Temple's inequality for a hindered plane rotor

(a) A plane rotor has H = −d²/dθ² + V with V = −(1/2) cos θ − (1/20) cos 3θ, on 2π-periodic functions and in units of its rotational constant. E₀ is its lowest energy. Enclose E₀ from the mean and variance of H in simple states, with a proved bound on the next level.
(b) As in (a), with V = −(1/2) cos θ − (1/10) cos 3θ.
(c) As in (a), with V = −(1/2) cos θ − (1/5) cos 3θ.

Bounds are rounded outwards (lower ones down, upper ones up), and energy variances are rounded up. Gaps and percentages come from the rounded numbers as printed.

(a) The ground state has no node, so work among states even in θ. With c = cos θ ∈ [−1, 1], V = −c³/5 − 7c/20.

Let E₁ be the next level in this sector. Without V, level n is n². Since
  V + 11/20 = −c³/5 − 7c/20 + 11/20 = (1 − c)[(1/5)(c + 1/2)² + 1/2] ≥ 0
min–max gives E₁ ≥ 1 − 11/20 = 9/20.

If E₁ ≥ ρ, then (H − E₀)(H − ρ) ≥ 0, so a state of mean energy η < ρ and variance σ² gives Temple's bounds η − σ²/(ρ − η) ≤ E₀ ≤ η. Take ρ = 9/20.

For ψ = 1 + c/2, Hψ = −c⁴/10 − c³/5 − 7c²/40 + 3c/20. Averaging over the normalized measure, ⟨cⁿ⁺²⟩/⟨cⁿ⟩ = (n + 1)/(n + 2) and odd moments vanish, so ⟨c²⟩ = 1/2, ⟨c⁴⟩ = 3/8, ⟨c⁶⟩ = 5/16 and ⟨c⁸⟩ = 35/128. Then
  ‖ψ‖² = ⟨c²/4 + c + 1⟩ = 1/8 + 1 = 9/8
  (ψ, Hψ) = ⟨−c⁵/20 − c⁴/5 − 23c³/80 − c²/10 + 3c/20⟩ = −3/40 − 1/20 = −1/8
  ‖Hψ‖² = ⟨c⁸/100 + c⁷/25 + 3c⁶/40 + c⁵/25 − 47c⁴/1600 − 21c³/400 + 9c²/400⟩ = 7/2560 + 3/128 − 141/12800 + 9/800 = 169/6400
so η = (−1/8)/(9/8) = −1/9 and σ² = (169/6400)/(9/8) − (1/9)² = 721/64800. Thus E₀ ≥ −1/9 − (721/64800)/(9/20 + 1/9) = −529/4040 > −0.13095.

For ψ = 1 + c/2 + c²/12, Hψ = −c⁵/60 − c⁴/10 − 11c³/48 + 19c²/120 + 3c/20 − 1/6. With ⟨c¹⁰⟩ = 63/256 as well,
  ‖ψ‖² = ⟨c⁴/144 + c³/12 + 5c²/12 + c + 1⟩ = 1/384 + 5/24 + 1 = 155/128
  (ψ, Hψ) = ⟨−c⁷/720 − c⁶/60 − 247c⁵/2880 − 29c⁴/144 − 11c³/80 + 79c²/360 + c/15 − 1/6⟩ = −1/192 − 29/384 + 79/720 − 1/6 = −793/5760
  ‖Hψ‖² = ⟨c¹⁰/3600 + c⁹/300 + 127c⁸/7200 + 73c⁷/1800 + 913c⁶/57600 − 1397c⁵/14400 − 149c⁴/14400 + 223c³/1800 − 109c²/3600 − c/20 + 1/36⟩ = 7/102400 + 889/184320 + 913/184320 − 149/38400 − 109/7200 + 1/36 = 381/20480
so η = (−793/5760)/(155/128) = −793/6975 and σ² = (381/20480)/(155/128) − (793/6975)² < 0.00244. Thus E₀ ≥ −793/6975 − 0.00244/(9/20 + 793/6975) > −0.11803.

So −0.11803 ≤ E₀ ≤ −0.11369, a gap of 1.0% of the zero-point energy (0.436). Numerically (uncertified) E₀ ≈ −0.114252. On the same scale the lower bounds −0.13095 and −0.11803 miss it by 3.8% and 0.87%, and the upper bounds −0.11111 and −0.11369 by 0.72% and 0.13%. With the numerical E₁ ≈ 1.089 for ρ, the last state would give about −0.115721 (uncertified).

(b) With c = cos θ ∈ [−1, 1], V = −2c³/5 − c/5.

Without V, level n is n². Since
  V + 3/5 = −2c³/5 − c/5 + 3/5 = (1 − c)[(2/5)(c + 1/2)² + 1/2] ≥ 0
min–max gives E₁ ≥ 1 − 3/5 = 2/5.

Take ρ = 2/5.

For ψ = 1 + c/3, Hψ = −2c⁴/15 − 2c³/5 − c²/15 + 2c/15. Averaging over the normalized measure, ⟨cⁿ⁺²⟩/⟨cⁿ⟩ = (n + 1)/(n + 2) and odd moments vanish, so ⟨c²⟩ = 1/2, ⟨c⁴⟩ = 3/8, ⟨c⁶⟩ = 5/16 and ⟨c⁸⟩ = 35/128. Then
  ‖ψ‖² = ⟨c²/9 + 2c/3 + 1⟩ = 1/18 + 1 = 19/18
  (ψ, Hψ) = ⟨−2c⁵/45 − 4c⁴/15 − 19c³/45 − c²/45 + 2c/15⟩ = −1/10 − 1/90 = −1/9
  ‖Hψ‖² = ⟨4c⁸/225 + 8c⁷/75 + 8c⁶/45 + 4c⁵/225 − 23c⁴/225 − 4c³/225 + 4c²/225⟩ = 7/1440 + 1/18 − 23/600 + 2/225 = 223/7200
so η = (−1/9)/(19/18) = −2/19 and σ² = (223/7200)/(19/18) − (2/19)² < 0.0183. Thus E₀ ≥ −2/19 − 0.0183/(2/5 + 2/19) > −0.1415.

For ψ = 1 + c/2 + c²/10, Hψ = −c⁵/25 − c⁴/5 − 21c³/50 + 3c²/10 + 3c/10 − 1/5. With ⟨c¹⁰⟩ = 63/256 as well,
  ‖ψ‖² = ⟨c⁴/100 + c³/10 + 9c²/20 + c + 1⟩ = 3/800 + 9/40 + 1 = 983/800
  (ψ, Hψ) = ⟨−c⁷/250 − c⁶/25 − 91c⁵/500 − 19c⁴/50 − 6c³/25 + 43c²/100 + c/5 − 1/5⟩ = −1/80 − 57/400 + 43/200 − 1/5 = −7/50
  ‖Hψ‖² = ⟨c¹⁰/625 + 2c⁹/125 + 46c⁸/625 + 18c⁷/125 + 81c⁶/2500 − 89c⁵/250 − 41c⁴/500 + 87c³/250 − 3c²/100 − 3c/25 + 1/25⟩ = 63/160000 + 161/8000 + 81/8000 − 123/4000 − 3/200 + 1/25 = 3983/160000
so η = (−7/50)/(983/800) = −112/983 and σ² = (3983/160000)/(983/800) − (112/983)² < 0.00728. Thus E₀ ≥ −112/983 − 0.00728/(2/5 + 112/983) > −0.1282.

So −0.1282 ≤ E₀ ≤ −0.1139, a gap of 2.9% of the zero-point energy (0.485). Numerically (uncertified) E₀ ≈ −0.11501. On the same scale the lower bounds −0.1415 and −0.1282 miss it by 5.5% and 2.7%, and the upper bounds −0.1052 and −0.1139 by 2.0% and 0.23%. With the numerical E₁ ≈ 1.084 for ρ, the last state would give about −0.12001 (uncertified).

(c) With c = cos θ ∈ [−1, 1], V = c/10 − 4c³/5.

Without V, level n is n². Since
  V + 7/10 = −4c³/5 + c/10 + 7/10 = (1 − c)[(4/5)(c + 1/2)² + 1/2] ≥ 0
min–max gives E₁ ≥ 1 − 7/10 = 3/10.

Take ρ = 3/10.

For ψ = 1 + c/2, Hψ = −2c⁴/5 − 4c³/5 + c²/20 + 3c/5. Averaging over the normalized measure, ⟨cⁿ⁺²⟩/⟨cⁿ⟩ = (n + 1)/(n + 2) and odd moments vanish, so ⟨c²⟩ = 1/2, ⟨c⁴⟩ = 3/8, ⟨c⁶⟩ = 5/16 and ⟨c⁸⟩ = 35/128. Then
  ‖ψ‖² = ⟨c²/4 + c + 1⟩ = 1/8 + 1 = 9/8
  (ψ, Hψ) = ⟨−c⁵/5 − 4c⁴/5 − 31c³/40 + 7c²/20 + 3c/5⟩ = −3/10 + 7/40 = −1/8
  ‖Hψ‖² = ⟨4c⁸/25 + 16c⁷/25 + 3c⁶/5 − 14c⁵/25 − 383c⁴/400 + 3c³/50 + 9c²/25⟩ = 7/160 + 3/16 − 1149/3200 + 9/50 = 167/3200
so η = (−1/8)/(9/8) = −1/9 and σ² = (167/3200)/(9/8) − (1/9)² < 0.0341. Thus E₀ ≥ −1/9 − 0.0341/(3/10 + 1/9) > −0.195.

So −0.195 ≤ E₀ ≤ −0.111, a gap of 14% of the zero-point energy (0.583). Numerically (uncertified) E₀ ≈ −0.1174. On the same scale the lower bound misses it by 13%, and the upper by 1.1%. With the numerical E₁ ≈ 1.074 for ρ, this state would give about −0.1399 (uncertified).